Weighted cluster bounds for the Hubbard model on a chain with four-rings and four sites per cell at n = 1/4

Spin-½ electrons move on an infinite one-dimensional lattice with sites A, B, C and D in each cell. Each cell's bonds, with the far end's cell offset in brackets, are of five types:
  α: A–B, C–D
  β: A–C
  γ: B–D
  δ: A–B(1), D–C(1)
  ζ: B–D(1)
Coordination numbers are 3 for A and C, and 4 for B and D.

  H = −Σ_bonds t T_ij + Σ_sites U d_i,

with T_ij = Σ_σ (c†_iσ c_jσ + h.c.), n_i = n_i↑ + n_i↓ and d_i = n_i↑ n_i↓. Here t = 1 and U = 6. There are n = 1/4 electrons per site, or 1 per cell, and e is the ground-state energy per site. How well do clusters of 2 to 8 sites, and stars, bound e from below?

Bounds are rounded outwards (lower ones down, upper ones up), and levels are rounded down unless marked “about”; a tiny safety margin can shift even round values. Unless stated otherwise, gaps and percentages come from the printed numbers.

Single bonds. Sharing each site's terms equally among its bonds writes H − μ Σ n_i, with μ = −3.5, as a sum of two-site operators h.
  α, 2 per cell (1 = A, 2 = B): h = −T_12 + 2 d_1 + 1.5 d_2 + (7/6) n_1 + 0.875 n_2. With N = 0 to 4 electrons the lowest levels are 0, 49/48 − (1/48)√2353 ≥ 0.0102, 0.7047, 4.8125 − (1/48)√2665 ≥ 3.7370 and 91/12.
  β, 1 per cell (1 = A, 2 = C): h = −T_12 + 2(d_1 + d_2) + (7/6)(n_1 + n_2). The levels are 0, 1/6, 10/3 − √5 ≥ 1.0972, 4.5 and 26/3.
  γ, 1 per cell (1 = B, 2 = D): h = −T_12 + 1.5(d_1 + d_2) + 0.875(n_1 + n_2). The levels are 0, −0.125, 2.5 − 0.25√73 ≥ 0.3639, 3.125 and 6.5.
  δ, 2 per cell (1 = A, 2 = B): the same h as α.
  ζ, 1 per cell (1 = B, 2 = D): the same h as γ.
A cell has ⟨Σ n_i⟩ = 1, so e ≥ [2 × (0) + 0 − 0.125 + 2 × (0) − 0.125 − 3.5]/4 = −0.9375.

Stars. Give each site its own terms, with μ = −2, and half of each of its bonds. Its neighbours then enter through a single orbital 2, with hopping ½√(Σt²).
  A and C: Σt² = 3 × 1², so h = −√0.75 T_12 + 6 d_1 + 2 n_1, with lowest levels 0, 1 − 0.5√7 ≥ −0.3229, −0.6082, 6 − 0.5√67 ≥ 1.9073 and 10 for N = 0 to 4.
  B and D: Σt² = 4 × 1², so h = −T_12 + 6 d_1 + 2 n_1, with lowest levels 0, 1 − √2 ≥ −0.4143, −0.7730, 6 − √17 ≥ 1.8768 and 10 for N = 0 to 4.
So e ≥ [2 × (−0.6082) + 2 × (−0.7730) − 2]/4 = −1.1906.

Upper bounds come from trial states. Uncorrelated sites, filled at random so as to minimize just the on-site terms, have energy 0. A Hartree–Fock state in a doubled cell (local spins up to 0.03, hardly any net spin) gives e ≤ −0.6767. Matrix-product states of bond dimension 16, 40 and 100 give e ≤ −0.7146, −0.7200 and −0.7212. A gap is the distance from a lower bound to −0.7212, relative to the energy 0.7212 gained over the uncorrelated sites.

Anderson's clusters. Averaging a ground state over the lattice's symmetries keeps its energy and gives equivalent terms equal means. The equivalent sites are A ~ C and B ~ D. So if a cluster operator h has the same total coefficient, for each type of term, as one cell of H − μ Σ n_i, then 4e − μ = ⟨h⟩, which is at least the lowest level λ of h over all sectors of particle number and Sᶻ. Each bound has its own best μ, and a cluster's means refer to a mixture of the lowest states of h with the right density. Several clusters (I, II, …) may share h, and then their λ add. In equal sharing, each of them counts once for every symmetric copy that it has per cell. The table gives the lower bound on e when each total is shared equally, and when the shares are optimized. Sites are named by position, so B1 is site B of cell 1.
row | sites | shape | bonds | largest sector | equal weights | optimized | gap | seconds
(a) | A0 B0 D0; A0 C0 B1; A0 B0 D1 | path; path; path | 1α 1γ; 1β 1δ; 1α 1ζ | 9 | −1.0139 | −0.8904 | 23% | 0.1
(b) | A0 B0 C0; A0 B1 D1; A0 B0 D1 | path; path; path | 1α 1β; 1γ 1δ; 1α 1ζ | 9 | −1.0249 | −0.8904 | 23% | 0.2
(c) | A0 B0 B1 D1; A0 B0 C0 D0 | 4-ring; 4-ring | 1α 1γ 1δ 1ζ; 2α 1β 1γ | 36 | −0.8891 | −0.8758 | 21% | 0.2
(d) | A0 B0 B1 D1; A0 B0 C0 B1 | 4-ring; star | 1α 1γ 1δ 1ζ; 1α 1β 1δ | 36 | −0.9590 | −0.8758 | 21% | 0.2
(e) | A0 B0 C0 B1 D1 | 4-ring, one dangling site | 1α 1β 1γ 1δ 1ζ | 100 | −0.9796 | −0.8507 | 18% | 0.1
(f) | A0 B0 C0 D0 C1 D1 | two 4-rings | 3α 1β 1γ 1δ 1ζ | 400 | −0.9080 | −0.8420 | 17% | 0.3
(g) | A0 A1 B1 C1 D1 D2 | 4-ring, two dangling sites | 2α 1β 1γ 1δ 1ζ | 400 | −0.9545 | −0.8410 | 17% | 0.3
(h) | A0 B0 C0 D0 B1 C1 D1 | three 4-rings | 3α 1β 2γ 2δ 1ζ | 1225 | −0.8557 | −0.8369 | 16% | 2
(i) | A0 A1 B1 C1 D1 B2 D2 | two 4-rings, one dangling site | 2α 1β 2γ 2δ 1ζ | 1225 | −0.9188 | −0.8352 | 16% | 1
(j) | A0 B0 C0 D0 A1 B1 C1 D1 | four 4-rings | 4α 2β 2γ 2δ 1ζ | 4900 | −0.8674 | −0.8367 | 16% | 8
With equal weights (e), (f), (g), (i) and (j) each lose to some smaller cluster. Optimized, (e) with 5 sites beats every equal-weight row. At equal size, optimized (g) beats (f) and (i) beats (h) despite having fewer bonds.

Number the sites as listed, from 1. Row (a) has bonds α 12, γ 23 in I, β 12, δ 13 in II and α 12, ζ 23 in III. Its optimized weights, at μ = −3.56, round to
  h on I = −0.88 T_12 − T_23 + 3 d_1 + 2.4 d_2 + 2.4 d_3 + 1.12 n_1 + 1.68 n_2 + n_3.
  h on II = −T_12 − 2 T_13 + 3 d_1 + 3 d_2 + 2.4 d_3 + 3.56 n_1 + n_2 + 1.56 n_3.
  h on III = −1.12 T_12 − T_23 + 3 d_1 + 2.4 d_2 + 2.4 d_3 + 1.44 n_1 + 1.88 n_2 + n_3.
With 0, 1, 2, … electrons the lowest levels are about 0.000, −0.004, 0.53, 2.28, 5.53, 10.12, 15.40 on I; 0.000, −0.001, 0.58, 2.63, 6.40, 12.79, 20.64 on II; 0.000, 0.003, 0.57, 2.51, 5.81, 10.73, 16.44 on III. The proved minima give e ≥ [−0.0044 − 0.0012 − 0.0001 − 3.56]/4 ≥ −0.8915. A separate certificate, not shown, has less rounded coefficients, and its own minima over all particle numbers give −0.8904.

Row (f) has bonds α 12 34 56, β 13, γ 24, δ 45, ζ 26. Its optimized weights, at μ = −2.97, round to
  h = −0.73 T_12 − 0.76 T_34 − 0.51 T_56 − T_13 − T_24 − 2 T_45 − T_26 + 3.6 d_1 + 3.65 d_3 + 4.75 d_5 + 4.83 d_2 + 4.84 d_4 + 2.33 d_6 + 1.61 n_1 + 1.64 n_3 + 2.69 n_5 + 2.08 n_2 + 2.75 n_4 + 1.11 n_6.
The levels are about 0.00, −0.397, −0.398, 0.62, 2.25, 4.38, 7.18, 11.28, 16.33, 22.48, 29.29, 37.90, 47.76. The proved minimum gives e ≥ [−0.3979 − 2.97]/4 ≥ −0.8420.

Row (g) has bonds α 23 45, β 24, γ 35, δ 13, ζ 36. Its optimized weights, at μ = −2.94, round to
  h = −1.52 T_23 − 0.48 T_45 − T_24 − T_35 − 2 T_13 − T_36 + 3.61 d_1 + 5.53 d_2 + 2.86 d_4 + 7.74 d_3 + 2.56 d_5 + 1.7 d_6 + 2.11 n_1 + 2.44 n_2 + 1.33 n_4 + 4.1 n_3 + 1.05 n_5 + 0.73 n_6.
The levels are about 0.00, −0.422, −0.425, 0.43, 1.75, 3.88, 6.26, 9.44, 13.18, 18.24, 24.92, 34.47, 47.52. The proved minimum gives e ≥ [−0.4248 − 2.94]/4 = −0.8412. A separate certificate with less rounded coefficients gives −0.8410.

Row (i) has bonds α 23 45, β 24, γ 35 67, δ 13 26, ζ 37. In its certificate, at μ = −3.04, h is the sum over rows of the coefficient times the average of the operators.
operators | equal share | mean at equal shares (uncertified) | optimized coefficient, rounded
T_ij on α bonds, total −2:
  T_23 | 1/2 | 0.81 | −1.76
  T_45 | 1/2 | 0.37 | −0.24
T_ij on γ bonds, total −1:
  T_35 | 1/2 | 0.59 | −0.74
  T_67 | 1/2 | 0.44 | −0.26
T_ij on δ bonds, total −2:
  T_13 | 1/2 | 0.43 | −0.93
  T_26 | 1/2 | 0.53 | −1.07
d_i on A and C, total 12:
  d_1 | 1/3 | 0.0005 | 1.87
  d_2 | 1/3 | 0.01 | 8.04
  d_4 | 1/3 | 0.002 | 2.09
d_i on B and D, total 12:
  d_3 | 1/4 | 0.03 | 6.78
  d_5 | 1/4 | 0.002 | 1.53
  d_6 | 1/4 | 0.003 | 1.62
  d_7 | 1/4 | 0.005 | 2.07
n_i on A and C, total 6.08:
  n_1 | 1/3 | 0.09 | 0.99
  n_2 | 1/3 | 0.35 | 3.95
  n_4 | 1/3 | 0.18 | 1.14
n_i on B and D, total 6.08:
  n_3 | 1/4 | 0.51 | 3.3
  n_5 | 1/4 | 0.19 | 0.77
  n_6 | 1/4 | 0.21 | 0.97
  n_7 | 1/4 | 0.25 | 1.04
The terms that leave no choice add −T_24 − T_37.
The levels are about 0.00, −0.300, −0.301, 0.51, 1.43, 2.53, 4.28, 6.29, 8.73, 11.59, 14.57, 18.94, 24.27, 35.07, 48.32. The proved minimum gives e ≥ [−0.3008 − 3.04]/4 = −0.8352. Equal weights let ⟨T_23⟩ exceed ⟨T_45⟩ by 0.44, and the optimum brings both to about 0.48.

Reweighting (i) gains 0.0836, or 42% of its gap at equal weights. By the unrounded bounds of separate runs, reweighting only n_i gives 94% of that gain, only T_ij gives 53% and only d_i gives 29%. Reweighting all but n_i gives 60%, all but T_ij gives 98% and all but d_i gives 94%.

The gap 0.1140 of (i) splits among the terms of H by the difference of their uncertified means:
term | coefficient per site | mean in the bound | in the best trial state | part of the gap
T_ij on α bonds | −0.5 | 0.4764 | 0.4659 | 0.0053
T_ij on β bonds | −0.25 | 0.3947 | 0.3261 | 0.0172
T_ij on γ bonds | −0.25 | 0.5746 | 0.5579 | 0.0042
T_ij on δ bonds | −0.5 | 0.4796 | 0.3612 | 0.0592
T_ij on ζ bonds | −0.25 | 0.5793 | 0.4537 | 0.0314
d_i on A and C | 3 | 0.0028 | 0.0023 | −0.0015
d_i on B and D | 3 | 0.0072 | 0.0066 | −0.0018

Result: −0.8352 ≤ e ≤ −0.7212, a gap of 16%. The lower bound comes from row (i), as worked above. The best mean-field energy found, −0.6767, is too high by 0.0445 to 0.1585.